10 repelling beads joined by 10 springs

Classical beads a to j move in three dimensions. Each of the springs ab, bc, cd, ce, cj, ef, fg, fi, fj, gh has the energy r²/2, and each of the 45 pairs of beads adds 1/r², r being their distance. Springs can cross. Enclose the lowest energy E₀.

Bounds are rounded outwards (lower ones down, upper ones up), the best c down, and energies in other dimensions up. Unless stated otherwise, gaps come from the printed bounds.

For any w > 0, 1/r² ≥ m(w) − wr²/2 with m = √(2w), and equality at w = 2/r⁴. Giving each pair a weight w leaves Σ m(w) plus a quadratic form in the positions, with the matrix Ω = L − L(w), where L is the springs' graph Laplacian and L(w) that of the weights. So Ω ⪰ 0 proves E₀ ≥ Σ m(w).

Equal weights. The degrees are 1, 2, 4, 1, 2, 4, 2, 1, 1, 2, and det(λ − L) = λ(λ − 2)(λ⁴ − 8λ³ + 18λ² − 12λ + 2)(λ⁴ − 10λ³ + 30λ² − 32λ + 10). Its lowest nonzero root, 0.25088, must cover the eigenvalue 10w of L(w), so w = 0.02508 (rounded down) and E₀ ≥ 10.07.

Paths. There are 10, 14, 10, 6, 4, 1 pairs at graph distances D = 1, 2, 3, 4, 5, 6. Try w = c/D⁴. By Cauchy–Schwarz a pair's r² is at most D times the sum of r² along a shortest path, so it loads each spring there by c/D³, shared equally among such paths. The loads, divided by c, are
bc fg: 1 + 4/8 + 4/27 + 3/64 + 3/125 + 1/216 = 1.7237
ce cj ef fj: 1 + 3/8 + 3/27 + 3/64 + 2/125 + (1/2)/216 = 1.5513
cd fi: 1 + 3/8 + 2/27 + 2/64 + 1/125 = 1.4883
ab gh: 1 + 1/8 + 3/27 + 1/64 + 2/125 + 1/216 = 1.2724
Loads up to 1 keep Ω ⪰ 0, so c ≈ 0.580. The unrounded c gives m ≈ 1.0772, 0.2693, 0.1197, 0.0673, 0.0431, 0.0299 and E₀ ≥ 16.34. Testing Ω directly allows c = 0.675, for 17.63.

Free weights. E is convex in the Gram matrix of the beads, so its minimum in 9 dimensions is easy to find, and its unrounded distances give the best w, here rounded down.
pairs | D | r | w | m | r in 3D
ab gh | 1 | 1.265 | 0.78 | 1.2490 | 1.27
bc fg | 1 | 1.433 | 0.474 | 0.9737 | 1.43
cd fi | 1 | 1.354 | 0.595 | 1.0909 | 1.35
ce cj ef fj | 1 | 1.390 | 0.536 | 1.0354 | 1.39
ac fh | 2 | 2.697 | 0.0377 | 0.2746 | 2.70
bd gi | 2 | 2.107 | 0.101 | 0.4494 | 2.10
be bj eg gj | 2 | 2.529 | 0.0489 | 0.3127 | 2.53
cf | 2 | 2.302 | 0.0712 | 0.3774 | 2.30
de dj ei ij | 2 | 2.354 | 0.0651 | 0.3608 | 2.36
ej | 2 | 1.558 | 0.339 | 0.8234 | 1.56
ad hi | 3 | 3.163 | 0.0199 | 0.1995 | 3.15
ae aj eh hj | 3 | 3.719 | 0.0104 | 0.1442 | 3.72
bf cg | 3 | 3.495 | 0.0134 | 0.1637 | 3.49
ci df | 3 | 3.261 | 0.0176 | 0.1876 | 3.27
af ch | 4 | 4.680 | 0.00416 | 0.0912 | 4.68
bg | 4 | 4.651 | 0.00427 | 0.0924 | 4.82
bi dg | 4 | 4.349 | 0.00559 | 0.1057 | 4.13
di | 4 | 4.165 | 0.00664 | 0.1152 | 4.45
ag bh | 5 | 5.797 | 0.00177 | 0.0595 | 6.04
ai dh | 5 | 5.464 | 0.00224 | 0.0669 | 5.14
ah | 6 | 6.903 | 0.000881 | 0.0420 | 7.28
Ω has the diagonal 0.133, 0.522, 1.715, 0.122, 0.34, 1.715, 0.522, 0.133, 0.122, 0.34, and exact elimination finds only the positive pivots 0.133, 0.157, 0.336, 0.004, 0.09, 0.128, 0.05, 0.0007, 0.0008. So E₀ ≥ 18.686. Weights of 14 digits (<0.01 s) give 18.6975, and with the best of 150 descents in 3D,
18.6975 ≤ E₀ ≤ 18.7016.

Relative to the upper bound, the gap is 46% with equal weights, 13% with paths, 5.7% with the best c and 0.022% with free weights. The relaxed optimum spans 4 dimensions (numerically), with Σx² = 42.0, 4.20, 3.99, 1.21 along its principal axes. The trial has Σx² = 43.8, 6.85, 1.21. Of the gap, from unrounded values, 0.4% is the quadratic form Ω, and the tangents lose 99.6%, led by the rows of bi (27.0%), di (24.9%) and ai (24.4%). The best energies found in 1D (27.2474) and in 2D (18.8079) obey the same bound.